Raising a lower bound a few operators at a time: one Si–C π bond and one lone pair of the singlet C=[SiH][C]N

The singlet C₂H₅NSi (SMILES C=[SiH][C]N, with its heavy atoms numbered from the left). Bond lengths in Å: C1–Si 1.76. We keep 4 electrons in 3 atom-centred combinations of RHF/cc-pVDZ orbitals, and freeze the other 34. They are 1 = p(C1), 2 = p(Si), 3 = sp(C3).

Let a_p and b_p remove an up and a down electron from orbital p, and E_pq = a_p†a_q + b_p†b_q. Then H = Σ h_pq E_pq + ½ Σ (pq|rs) (E_pq E_rs − δ_qr E_ps) is defined by these rounded integrals, with h_pq = h_qp and (pq|rs) = (qp|rs) = (rs|pq). Any others are set to zero. That can drop small repulsion integrals, apart from their mean field, which we add to h. With that and the rounding, this H is only a model of the active space. Energies are in millihartree.
h11 = −939, h22 = −933, h33 = −1363, h12 = −92, h13 = 5, h23 = −33
(11|11) = 563, (11|22) = 259, (11|33) = 153, (22|22) = 375, (22|33) = 224, (33|33) = 609
(12|12) = 6, (23|23) = 2
(11|12) = −12, (11|13) = 6, (11|23) = −5, (22|12) = −3, (22|23) = −2, (33|12) = −6, (33|13) = 4, (33|23) = 2

E₀ is the lowest energy of this finite-basis H for 4 electrons with total spin 0. ⟨H⟩ is linear in the moments γ_pq = ⟨E_pq⟩ and Γ(pq|rs) = ⟨E_pq E_rs⟩ − δ_qr γ_ps, the spin-free one- and two-electron reduced density matrices (RDMs). As H is real, we can take the state to be real, with γ_pq = γ_qp and Γ(pq|rs) = Γ(rs|pq) = Γ(qp|sr). Minimizing ⟨H⟩ over all values of the moments that meet a chosen set of necessary conditions is a semidefinite program, and gives a lower bound (the variational 2-RDM method, or bootstrap).

Our operators are the excitations E_pq, the triplet excitations M_pq = √6 b_p†a_q, the singlet pairs S_pq = b_q a_p + b_p a_q, the triplet pairs T_pq = √6 a_q a_p, the hole pairs S† and T†, and c_p = √2 a_p and c†. The square roots only clear fractions. Averaging a state over all directions of its spin leaves γ and Γ unchanged, so we always do so, for trial states too. Then γ and Γ determine the averages of our operators' products. Normal ordering gives
⟨E_pq†E_rs⟩ = δ_pr γ_qs + Γ(qp|rs)
⟨M_pq†M_rs⟩ = 3δ_pr γ_qs − Γ(qp|rs) − 2Γ(qs|rp)
⟨S_pq†S_rs⟩ = Γ(pr|qs) + Γ(ps|qr)
⟨T_pq†T_rs⟩ = Γ(pr|qs) − Γ(ps|qr)
For holes, add 2δ_pq w_rs + 2δ_rs w_pq − δ_ps w_rq − δ_rq w_ps to each Γ(pq|rs), where w = δ − γ.

The N-representability conditions that we impose are:
- Sum rules, two for the number of electrons and one for the total spin: R = Σ γ_pp − 4, R_pq = Σ_r Γ(pq|rr) − 3γ_pq and V_pq = Σ_r Γ(pr|rq) are zero.
- Box bounds: 0 ≤ γ_pp ≤ 2, 0 ≤ Γ(pp|qq) ≤ 4, and any other γ is within ±1 and Γ within ±2.
- ⟨A†A⟩ ≥ 0 for each single operator A above.
- The square O†O has ⟨O†O⟩ ≥ 0 for every real combination O of the operators in a chosen basis, so that their moment matrix ⟨A†B⟩ is positive semidefinite. It has a block for each type of operator, and the constant 1 counts as type E. Complete blocks give the P (S, T), Q (S†, T†) and G (E, M) conditions. With only two holes, Q alone would already be exact.

This H is small enough to diagonalize, so we do that first. To make a trial state, we take the main kets of the exact lowest state, and optimize and round their amplitudes. This trial state, which we don't normalize, gives an upper bound. In its kets, pq creates the singlet pair a_p†b_q† + a_q†b_p†, and pp creates a_p†b_p†.
ψ = 200|12 33⟩ + 156|11 33⟩ + 104|22 33⟩ − 25|13 22⟩ + 22|11 23⟩ + 2|11 22⟩
Its energy is U ≈ −3124.463, and its correlation energy, counted from the determinant of its most occupied natural orbitals, is 22. The orbitals hold 1.12, 0.90 and 1.98 electrons. By the gap we mean U minus the lower bound, and by a gain or loss a rise or fall of the lower bound. We also solve with complete blocks beforehand, and use that bound and E₀ to judge our progress and decide when to stop.

We start with an empty basis. The bound is then −3370.0.

At each step we look for single operators or small groups that would rule out the current minimizer, and shortlist them, mainly by cheap estimates that use ψ. We try each candidate by solving again, and keep the one that raises the bound most per operator. Those that we show or work through are picked afterwards: the winner, and a sample that favours large gains and violations. Choices are made before rounding, and ties or very near ties are broken arbitrarily. Gains, losses and computed bounds follow from the rounded gaps, so a very small gain or loss shows as zero. Moments, matrix entries, weights and other diagnostics are each rounded from unrounded values, so they can disagree in the last digits, or show as zero when small. Numbers are computed in floating point unless they are called proved. Proved bounds are rounded outwards, and the windows between them come from the printed numbers, as do percentages. By the minimizer we mean the optimal moments, taken near their analytic centre if they aren't unique.

The dual solution is a certificate: it writes ⟨H⟩ as the bound plus nonnegative terms, such as weighted squares. A term's slack is its value in ψ, so the slacks add up to the gap and show where the bound, or ψ, falls short. In a tight certificate, an operator's square can therefore have a large weight only if the operator nearly annihilates ψ. A certificate's split into squares isn't unique, so squares that we quote in different places can come from different splits.

Step 1. The gap is 245.5. We try 22 candidates, and show 9.
Terms with most slack, taking at most one from each block: 54(1 − γ23) has 46; 18(2 − Γ(11|12)) has 26.
(a) The minimizer has Γ(11|23) = 2 (0.20 in ψ; coefficient −10 in ⟨H⟩, counting every term with this moment), Γ(12|31) = −1 (−0.23 in ψ; coefficient 0 in ⟨H⟩), Γ(11|22) = 1, Γ(11|33) = 2, Γ(12|21) = 1 and Γ(13|31) = −1. For O = T12 − 0.6 T13,
⟨O†O⟩ = [Γ(11|22) − Γ(12|21)] + 0.36[Γ(11|33) − Γ(13|31)] − 1.2[Γ(11|23) − Γ(12|31)] = 0.00 + 1.08 − 3.60 = −2.52, against 0.73 in ψ.
Adding T12 and T13 would constrain Γ(11|23), whose box-bound term has slack 25. They gain 64.8.
(b) The minimizer has Γ(12|12) = −2 (0.28 in ψ; coefficient 6 in ⟨H⟩), γ11 = 1 and γ22 = 1. For O = M12 − M21,
⟨O†O⟩ = [3γ22 − 2Γ(11|22) − Γ(12|21)] + [3γ11 − 2Γ(11|22) − Γ(12|21)] + 6Γ(12|12) = 0.00 + 0.00 − 12.00 = −12.00, against 3.5 in ψ.
Adding M12 and M21 would constrain Γ(12|12), whose box-bound term has slack 14. They gain 12.0.
Gains from other candidates: E22 and E23 → 16.0; M11 and M21 → 34.9; M22, M32 and M33 → 16.0; M32 and M33 → 16.0; S11 and S12 → 34.9; S22 and S23 → 15.9; c2† and c3† → 64.8.
We keep T12 and T13. To see why T12 and T13 go together, note that T12|13 22⟩ = −T13|12 33⟩. These kets have amplitudes −25 and 200 in ψ, so they cancel in T12 − 0.12 T13. Its square averages to 0.00062 in ψ, against 0.057 for T12 alone. The new certificate has T13 in the square of T12 − 0.13 T13, with weight 98.

Step 2. The gap is 180.7. We try 22 candidates, and show 8.
(a) The minimizer has Γ(11|12) = 2 (0.54 in ψ; coefficient −24 in ⟨H⟩). For A = M21 and B = M11,
⟨A†A⟩ = 3γ11 − 2Γ(11|22) − Γ(12|21) = 0
⟨A†B⟩ = −3Γ(11|12) = −6, ⟨B†B⟩ = 3γ11 − 3Γ(11|11) = 3
So O = A + 0.8B has ⟨O†O⟩ = −7.7, against less than 0.01 in ψ.
Adding M11 and M21 would constrain Γ(11|12), whose box-bound term has slack 26. They gain 34.9.
(b) The minimizer has Γ(11|13) = −2 (−0.08 in ψ; coefficient 12 in ⟨H⟩) and Γ(12|31) = 1.61 (−0.23 in ψ; coefficient 0 in ⟨H⟩). For A = E11, B = E13 and C = E12,
⟨A†A⟩ = γ11 + Γ(11|11) = 1
⟨A†B⟩ = γ13 + Γ(11|13) = −3, ⟨B†B⟩ = γ33 + Γ(13|31) = 1.02
⟨A†C⟩ = γ12 + Γ(11|12) = 3, ⟨B†C⟩ = γ23 + Γ(12|31) = 1.74, ⟨C†C⟩ = γ22 + Γ(12|21) = 1.98
So O = A + 0.9B − 0.8C has ⟨O†O⟩ = −10, against 0.7 in ψ.
Adding E11, E12 and E13 would constrain Γ(11|12), γ12, γ13 and Γ(11|13), whose box-bound terms have slack 26 + 21 + 9 + 8 = 64. They gain 55.2.
Gains from other candidates: M12 and M21 → 12.0; M32 and M33 → 16.9; S11 and S12 → 34.5; S11† and S22† → 12.0; S12† and S22† → 22.9; S23† and S33† → 17.0.
We keep E11, E12 and E13. The operator E12 − 0.9 E11 takes an electron from the antibonding combination of p(Si) and p(C1), φ2 − 0.9φ1 (where φ_p is orbital p), which holds only 0.11 electrons. So its square averages to only 0.23 in ψ, against 1.6 for E12 alone. The new certificate has E12 in the square of E11 − 0.68 E12 + 0.38 E13, with weight 13, and its cross terms with E12 supply −18 of the coefficient −24 of Γ(11|12) in ⟨H⟩.

In tables, O combines the new operators, and perhaps some already in the basis, so that its square has a negative average at the minimizer.

Step 3. The gap is 125.5. We try 22 candidates, and show 9.
Slack in each block or other part of the certificate, leaving out any that rounds to zero: box bounds 73, single operators 48, E 5.
The off-diagonal moments that lower the minimizer's energy most, relative to ψ, are γ12 = 1 (0.90 in ψ; coefficient −184 in ⟨H⟩), Γ(13|33) = −2 (−0.12 in ψ; coefficient 8 in ⟨H⟩), Γ(12|12) = −2 (0.28 in ψ; coefficient 6 in ⟨H⟩) and Γ(23|33) = −2 (0.14 in ψ; coefficient 4 in ⟨H⟩).
The minimizer has Γ(12|12) = −2 (0.28 in ψ; coefficient 6 in ⟨H⟩), γ11 = 1, γ12 = 1, γ22 = 1.02, Γ(11|11) = 0, Γ(11|12) = 0.30 and Γ(12|21) = 0.96. For O = E12 − 0.9 E11 + 0.8 E21,
⟨O†O⟩ = [γ22 + Γ(12|21)] + 0.81[γ11 + Γ(11|11)] + 0.64[γ11 + Γ(12|21)] − 1.8[γ12 + Γ(11|12)] + 1.6Γ(12|12) − 1.44Γ(11|12) = 1.98 + 0.81 + 1.25 − 2.34 − 3.20 − 0.43 = −1.93, against 1.0 in ψ.
Adding E21 would constrain Γ(12|12), whose box-bound term has slack 14. It gains 5.3.
Other candidates:
add | O | ⟨O†O⟩ | in ψ | gain
E32 | E32 − 0.6 E12 | −1.7 | 0.35 | 14.2
M12, M21 | M12 − M21 | −12 | 3.5 | 12.0
M13, M33 | M33 − 0.8 M13 | −7.7 | 1.1 | 13.4
M32, M33 | M32 − M33 | −13 | 0.1 | 16.7
S11, S22 | S11 + S22 | −7.9 | 2.4 | 12.0
S11†, S22† | S11† + S22† | −8.0 | 2.3 | 12.0
S13†, S23†, S33† | S33† + 0.8 S23† + 0.6 S13† | −11 | <0.1 | 25.3
S23†, S33† | S23† + S33† | −8.6 | 0.01 | 16.9
We keep E32, which moves an electron from p(Si) to sp(C3). Note that E32|11 23⟩ = E11|11 33⟩. These kets have amplitudes 22 and 156 in ψ, so they cancel in E32 − 0.14 E11. Its square averages to 0.00066 in ψ, against 0.027 for E32 alone. The new certificate has E32 in the square of E32 − 0.07 E11 − 0.06 E12, with weight 78.

Step 4. The gap is 111.3. We try 22 candidates, and show 7.
Terms with most slack: the square of S11† with weight 68 has 25; the square of S22† with weight 30 has 25.
(a) The minimizer has Γ(22|23) = 2 (0.09 in ψ; coefficient −4 in ⟨H⟩), γ22 = 1.01, Γ(22|22) = 0.02 and Γ(23|32) = −0.98. For O = E32 − 0.8 E22,
⟨O†O⟩ = [γ22 + Γ(23|32)] + 0.64[γ22 + Γ(22|22)] − 1.6Γ(22|23) = 0.03 + 0.66 − 3.20 = −2.51, against 0.59 in ψ.
Adding E22 would constrain Γ(22|23) and Γ(13|22), whose box-bound terms have slack 15 + 4 = 19. It gains 21.3.
(b) The minimizer has γ23 = 0.13, γ33 = 1.98 and Γ(22|33) = 1.99. For O = S22† − S23†,
⟨O†O⟩ = [4 − 4γ22 + 2Γ(22|22)] + [2 − γ22 − γ33 + Γ(22|33) + Γ(23|32)] − 2[2Γ(22|23) − 2γ23] = 0.00 + 0.02 − 7.48 = −7.46, against 1.1 in ψ.
Adding S22† and S23† would constrain Γ(22|23), whose box-bound term has slack 15. They gain 14.8.
Gains from other candidates: E22 and E23 → 28.7; M22 and M32 → 14.9; M22, M32 and M33 → 14.9; M32 and M33 → 14.7; S22 and S23 → 14.8.
We keep E22, which counts the electrons in p(Si). The new certificate has E22 in the square of E11 − 0.91 E22 + 0.19 E32 − 0.14 E12 + …, with weight 23.

Step 5. The gap is 90.0. We try 22 candidates, and show 7.
Slack by part: box bounds 39, single operators 26, E 25.
(a) The minimizer has Γ(12|12) = −2 (0.28 in ψ; coefficient 6 in ⟨H⟩), γ11 = 1.01, γ22 = 1.01, Γ(11|22) = 1.02 and Γ(12|21) = 0.95. For O = M12 − M21,
⟨O†O⟩ = [3γ22 − 2Γ(11|22) − Γ(12|21)] + [3γ11 − 2Γ(11|22) − Γ(12|21)] + 6Γ(12|12) = 0.04 + 0.04 − 12.00 = −11.92, against 3.5 in ψ.
Adding M12 and M21 would constrain Γ(12|12), whose box-bound term has slack 14. They gain 11.9.
(b) The minimizer has Γ(23|23) = −2 (0.01 in ψ; coefficient 2 in ⟨H⟩), γ33 = 1.98 and Γ(23|32) = −0.98. For O = E32 + 0.8 E23,
⟨O†O⟩ = [γ22 + Γ(23|32)] + 0.64[γ33 + Γ(23|32)] + 1.6Γ(23|23) = 0.03 + 0.64 − 3.20 = −2.53, against 0.75 in ψ.
Adding E23 would constrain Γ(23|23), whose box-bound term has slack 4. It gains 7.4.
Gains from other candidates: the constant → 3.3; E21 → 51.3; M12 and M32 → 1.7; S11† and S22† → 12.0; S22† and S33† → 4.0.
We keep E21, which moves an electron from p(C1) to p(Si). The operator E21 − 1.1 E22 takes an electron from the antibonding combination of p(C1) and p(Si), φ1 − 1.1φ2, which holds only 0.11 electrons. So its square averages to only 0.35 in ψ, against 1.8 for E21 alone. The new certificate has E21 in the square of E22 − 0.56 E21 − 0.35 E11 − 0.1 E12, with weight 55, and its cross terms with E21 supply −62 of the coefficient −184 of γ12 in ⟨H⟩.

Step 6. The gap is 38.7. We try 22 candidates, and show 11.
Terms with most slack: the square of E22 − 0.66 E11 − 0.37 E21 + 0.23 E12 + … with weight 81 has 14; 31(2 − Γ(12|33)) has 7; 2.0(2 + Γ(23|23)) has 4.0.
(a) The minimizer has Γ(23|23) = −2 (0.01 in ψ; coefficient 2 in ⟨H⟩), γ22 = 0.88, γ33 = 1.95 and Γ(23|32) = −0.83. For O = E32 + 0.8 E23,
⟨O†O⟩ = [γ22 + Γ(23|32)] + 0.64[γ33 + Γ(23|32)] + 1.6Γ(23|23) = 0.05 + 0.72 − 3.20 = −2.43, against 0.75 in ψ.
Adding E23 gains 8.4.
(b) The minimizer has Γ(12|12) = −0.62 (0.28 in ψ; coefficient 6 in ⟨H⟩) and Γ(12|13) = −1.12 (−0.04 in ψ; coefficient 0 in ⟨H⟩). For A = E21, B = E12, C = E13 and D = 1,
⟨A†A⟩ = γ11 + Γ(12|21) = 1.91
⟨A†B⟩ = Γ(12|12) = −0.62, ⟨B†B⟩ = γ22 + Γ(12|21) = 1.61
⟨A†C⟩ = Γ(12|13) = −1.12, ⟨B†C⟩ = γ23 + Γ(12|31) = −0.19, ⟨C†C⟩ = γ33 + Γ(13|31) = 0.88
⟨A†D⟩ = γ12 = 0.89, ⟨B†D⟩ = γ12 = 0.89, ⟨C†D⟩ = γ13 = −0.39, ⟨D†D⟩ = 1
So O = A + 0.9B + 0.7C − D has ⟨O†O⟩ = −1.1, against 1.6 in ψ.
Adding the constant gains 15.8.
(c) The minimizer has Γ(22|22) = 0.09 and Γ(33|33) = 1.91. For O = S22 + 0.6 S33,
⟨O†O⟩ = 2Γ(22|22) + 0.72Γ(33|33) + 2.4Γ(23|23) = 0.18 + 1.38 − 4.80 = −3.24, against 1.8 in ψ.
Adding S22 and S33 gains 3.2.
Gains from other candidates: E31 → 15.0; E33 → 15.8; M11 and M12 → 16.3; M12 and M32 → 3.5; M21 and M22 → 8.0; M23 and M32 → 3.6; S13† and S23† → 9.0; S22† and S33† → 4.0.
We keep the constant.

Step 7. The gap is 22.87. We try 22 candidates.
Terms with most slack: the square of E21 + 0.93 E11 − 0.53 E22 − 1.84 + … with weight 23 has 11; 2.0(2 + Γ(23|23)) has 4.0.
Off the diagonal, the energy is lowered most by Γ(23|23) = −2 (0.01 in ψ; coefficient 2 in ⟨H⟩) and Γ(12|12) = −0.22 (0.28 in ψ; coefficient 6 in ⟨H⟩).
As a check, we then solve for each operator not yet in block E, with these gains: E23 → 4.50; E31 → 0.49; E33 → 0.00.
And for each not yet in block T: T23 → 0.31.
The best of these is also the best of our candidates. We keep E23, which moves an electron from sp(C3) to p(Si). The new certificate has E23 in the square of E22 − 0.29 E21 − 0.11 E23 − 0.07 E32 − 0.84 + …, with weight 121, and its cross terms with E23 supply all of the coefficient 2 of Γ(23|23) in ⟨H⟩.

If a square averages to −v at the minimizer, forcing it up to zero should raise the bound by about kv²/2, where k is its stiffness. A new operator often gains more than that, since it allows other squares too. One extra solve gives the stiffness of every square: 1/k = gᵀ(∇²Φ)⁻¹g, where g is the gradient of that average with respect to the independent moments, and Φ = −μ Σ log det is the interior-point solver's barrier, summed over the blocks and scalar inequalities, at the central path's point with μ = gap/200. These estimates can be a poor guide, so we leave them out at steps where box bounds account for much of the gap.

Step 8. The gap is 18.37. We try 22 candidates, and show 6.
Slack by part: E 18.4.
add | lowest eigenvector of the enlarged matrix | eigenvalue −v | eigenvector's square in ψ | k | kv²/2 | gain
E31 | 0.7 E31 − 0.5 E11 + 0.4 E12 + 0.3 E22 + … | −0.027 | 0.028 | 140 | 0.05 | 0.07
M11, M12, M21 | 0.7 M12 − 0.6 M21 − 0.5 M11 | −1.0 | 0.23 | 16 | 8.0 | 17.47
M12, M21, M22 | 0.7 M12 − 0.6 M21 + 0.5 M22 | −1.0 | 0.22 | 16 | 8.0 | 18.01
S11, S12, S22 | 0.7 S22 + 0.6 S11 − 0.5 S12 | −0.69 | 0.15 | 38 | 9.0 | 16.76
S12, S22, S23 | 0.9 S22 − 0.4 S12 − 0.2 S23 | −0.13 | 0.012 | 1800 | 15 | 7.69
S11†, S12†, S22† | 0.7 S11† + 0.6 S22† + 0.5 S12† | −0.70 | 0.14 | 36 | 8.8 | 17.30
We keep M12, M21 and M22. The operator M22 − 0.9 M21 takes an electron from the antibonding combination of p(Si) and p(C1), φ2 − 0.9φ1, which holds only 0.11 electrons. So its square averages to only 0.23 in ψ, against 2.1 for M22 alone. The new certificate has M22 in the square of M12 + 0.94 M22 − 0.55 M21, with weight 16, and its cross terms with M22 supply −51 of the coefficient −184 of γ12 in ⟨H⟩.

Step 9. The gap is 0.363. We try 22 candidates, and show 6.
Terms with most slack: the square of M12 + 0.94 M22 − 0.55 M21 with weight 16 has 0.14; the square of E11 − 0.47 E12 + 0.33 E21 − 0.75 + … with weight 124 has 0.13.
add | eigenvector | −v | in ψ | k | kv²/2 | gain
E31 | 0.7 E31 + 0.4 E11 − 0.4 E12 − 0.3 E22 + … | −0.22 | 0.010 | 1.2 | 0.029 | 0.102
M31 | 0.7 M31 + 0.6 M12 + 0.3 M22 + 0.1 M21 | −0.71 | 0.012 | 0.17 | 0.043 | 0.142
S11, S12, S23 | 0.8 S11 − 0.6 S12 − 0.3 S23 | −0.054 | 0.13 | 2.5 | 0.004 | 0.005
S11†, S22†, S23† | 0.7 S23† − 0.6 S11† + 0.3 S22† | −0.42 | 0.025 | 0.47 | 0.041 | 0.122
S11†, S23† | 0.8 S23† − 0.6 S11† | −0.27 | 0.20 | 0.41 | 0.015 | 0.020
S12†, S23† | S23† − 0.2 S12† | −0.017 | 0.0032 | 220 | 0.032 | 0.042
We keep M31, which moves an electron from p(C1) to sp(C3) and flips its spin. Note that M31|11 23⟩ = −M21|11 33⟩. These kets have amplitudes 22 and 156 in ψ, so they cancel in M31 + 0.14 M21. Its square averages to 0.00006 in ψ, against 0.025 for M31 alone. The new certificate has M31 in the square of M31 + 0.23 M21 − 0.06 M22 + …, with weight 34.

With 14 operators added, the bound is −3124.684 and the gap is 0.221. We stop here, because little is left to gain in this way.

To judge what completing one block would gain, we can add up kv²/2 over the negative eigenvectors that it would have at the last minimizer:
block | lowest eigenvalue | Σ kv²/2 | gain
E | −0.0034 | 0.001 | 0.018
M | −0.013 | <0.001 | 0.203
S | −0.0054 | <0.001 | 0.011
S† | −0.0073 | <0.001 | 0.219
T | −0.000015 | <0.001 | 0.000
T† | 0 | 0 | 0.000
Completing every block, which gives all of P, Q and G, would leave a gap of 0.002. Adding the T1 and T2 conditions as well, ⟨O†O + OO†⟩ ≥ 0 for every cubic O, would leave 0.002.

Call an orbital full if it holds over 1.5 electrons in ψ, empty if under 0.5, and otherwise half-full. This is what the bound loses when a whole class of operators is taken out of the basis, leaving aside the constant and any linear operators:
block | takes electrons from | puts them into | operators | loss
E | half-full | half-full | 4 | 35.4
E | full | half-full | 2 | 12.47
E | half-full | full | 1 | 4.40
M | half-full | half-full | 3 | 18.15
M | half-full | full | 1 | 0.142
T | half-full, half-full | – | 1 | 0.000
T | full, half-full | – | 1 | 0.000

For a proof in whole numbers, we take the conditions that we chose, and leave out operators or split blocks wherever that loses little. We then search for whole numbers near their sum-of-squares certificate for 40⟨H⟩, by lattice reduction and simulated annealing, having found nothing good enough for 20⟨H⟩. Each Gram matrix Z below is given by its lower triangle. It is positive semidefinite, since in Gaussian elimination every pivot is positive, and so Σ Z_AB ⟨A†B⟩ ≥ 0.

1: 10717
E22: −8122 7724
E32: −2235 593 6544
E11: −2238 253 794 1884
E12: −2200 2918 −478 −684 1450
E21: 1399 −1874 282 456 −936 605
E23: 802 −753 40 −47 −282 180 77
E13: 42 −120 0 80 −79 51 12 8
Pivots: 10717, 1569, 5305, 0.50, 0.10, 0.14, 0.83, 0.12

M31: 1368
M12: 17 718
M22: −86 651 601
M21: 316 −352 −347 254
Pivots: 1368, 718, 3.2, 0.05

Single squares, with |O|² = O†O: 5670|S33†|²
Sum rules: −22898 R + 5847 R11 − 480 R12 + 68 R13 + 5951 R22 − 630 R23 + 3009 R33 + 3529 V11 − 24 V12 + 252 V13 − 4372 V22 + 790 V23 − 2169 V33
Subtract the averages of all these from 40⟨H⟩. For example, these coefficients of 40⟨H⟩ split as follows:
γ12: −7360 = −6718 (E) − 2082 (M) + 1440 (sum rules)
γ23: −2640 = −4530 (E) + 1890 (sum rules)
Γ(11|12): −960 = −456 (E) − 504 (sum rules)
Γ(11|23): −400 = 1494 (E) − 1264 (M) − 630 (sum rules)
Γ(12|21): 240 = 2055 (E) − 972 (M) − 843 (sum rules)
Γ(12|22): −240 = 2088 (E) − 1824 (M) − 504 (sum rules)
Γ(12|33): −480 = −480 (sum rules)
Γ(23|32): 80 = 6621 (E) − 6541 (sum rules)
Every moment cancels, and the remainder is −124989.
So E₀ ≥ −124989/40. The computed bound was −3124.684, so this shorter proof gives up 0.041.

With the trial state, we have proved −3124.725 ≤ E₀ ≤ −3124.462, a window of 0.263, or 1.2% of ψ's correlation energy. Our earlier diagonalization gave E₀ ≈ −3124.465, so the lower bound is off by 0.260 and the upper by 0.003.